Random isotopes in a harmonic triangular bilayer: the zero-point energy

Atoms of mass 1 on the infinite triangular bilayer (one layer directly above the other) have one displacement x each. A site has 6 in-plane bonds and 1 interlayer bond. A bond costs ½K(x_i − x_j)², with K = 1 (in-plane) and 1 (interlayer), and each site has a tether ½x². Independently, with probability 1/3, each atom has its mass multiplied by 1/2.
Bound the quantum ground-state energy per atom, e, with ħ = 1.

Bounds and ranges, including those in percent, are rounded outwards (lower ends down, upper ends up). Gaps and other percentages come from the printed bounds.

Let ξ = 1 or 2 be the factor on an atom's inverse mass, so that ξ_k = ⟨ξᵏ⟩ = 4/3, 2, 10/3, 6, 34/3. With D the force-constant matrix in mass-weighted coordinates, e = ½ tr √D per atom. This is 1.389542 to 1.389543 if every ξ = 1, and 1.965110 to 1.965111 if every ξ = 2. It is jointly concave in the ξ's and, as a trace norm, jointly convex in their square roots. By Jensen's inequality, the uniform crystal with ξ = 4/3 gives e ≤ 1.60451, and that with ξ = 1.295 ≤ ⟨√ξ⟩² gives e ≥ 1.58127. The latter is also the energy of two pure domains, up to rounding, and in that form e ≥ 2/3 × 1.389542 + 1/3 × 1.965110 ≥ 1.58139.

At most μ₀ = 1 mode per atom can have ω > 0. The moments μ_k = tr Dᵏ per atom are sums over closed walks on the atoms. Staying has the weight 8/m, and stepping along a bond −K/m. Using one atom j times brings a factor ξ_j:
μ₁ = 8ξ₁ = 32/3
μ₂ = 64ξ₂ + 7ξ₁² = 1264/9
μ₃ = 512ξ₃ + 168ξ₁ξ₂ − 12ξ₁³ = 19136/9
μ₄ = 4096ξ₄ + 1792ξ₁ξ₃ + 903ξ₂² − 300ξ₁²ξ₂ + 36ξ₁⁴ = 316796/9
μ₅ = 32768ξ₅ + 17920ξ₁ξ₄ + 18200ξ₂ξ₃ − 2160ξ₁²ξ₃ − 2220ξ₁ξ₂² + 1140ξ₁³ξ₂ − 120ξ₁⁵ = 49922144/81

Now 2e sums ω over the modes, and μ_k sums ω²ᵏ. By Hölder's inequality, e ≤ ½√(μ₀μ₁) ≤ 1.6330 and e ≥ ½√(μ₁³/μ₂) ≥ 1.4698. Polynomials that are nonnegative for ω ≥ 0 and have no odd power beyond ω, summed over the modes, do better:
(ω − 3)²(ω − 4)²(ω² + 14ω + 61) = ω⁶ − 62ω⁴ + 2245ω² − 8232ω + 8784 ≥ 0, so 16464e ≤ 8784μ₀ + 2245μ₁ − 62μ₂ + μ₃, or e ≤ 1.5883.
ω(ω − 3)²(ω − 4)²(61ω³ + 854ω² + 4309ω + 8232) = 61ω⁸ − 3194ω⁶ + 64621ω⁴ − 762480ω² + 1185408ω ≥ 0, so 2370816e ≥ 762480μ₁ − 64621μ₂ + 3194μ₃ − 61μ₄, or e ≥ 1.5612.

Such polynomials with n double roots need the moments up to μ_2n, and the best roots are Gauss nodes. The moments are exact, from an expansion in the fluctuations of ξ with the listed number of terms.
n | μ_2n/μ_(2n−1) | terms | e ≥ | e ≤ | gap/upper bound | seconds from n − 1 to n
2 | 16.6 | 895 | 1.5649 | 1.5866 | 1.4% | 0.004
3 | 18.1 | 8103 | 1.5767 | 1.5828 | 0.39% | 0.01
4 | 18.9 | 66736 | 1.58031 | 1.58207 | 0.11% | 0.1
5 | 19.3 | 524242 | 1.58124 | 1.58191 | 0.042% | 1
The moments haven't caught up with the lower bound from uniform crystals, and 1.58139 ≤ e ≤ 1.58191.

The random mixture lies at most 0.033% above two pure domains. At other probabilities, with n = 4 or the domains for the lower bound:
probability | μ₁ | μ₂ | e ≥ | e ≤ | excess over domains
0.1 | 8.8 | 91.67 | 1.44709 (domains) | 1.44749 | at most 0.028%
0.25 | 10 | 122.9375 | 1.53343 (domains) | 1.53404 | at most 0.040%
0.5 | 12 | 175.75 | 1.67732 (domains) | 1.67803 | at most 0.042%
0.75 | 14 | 229.4375 | 1.82121 (domains) | 1.82175 | at most 0.030%
0.9 | 15.2 | 262.07 | 1.907553 (domains) | 1.907848 | at most 0.016%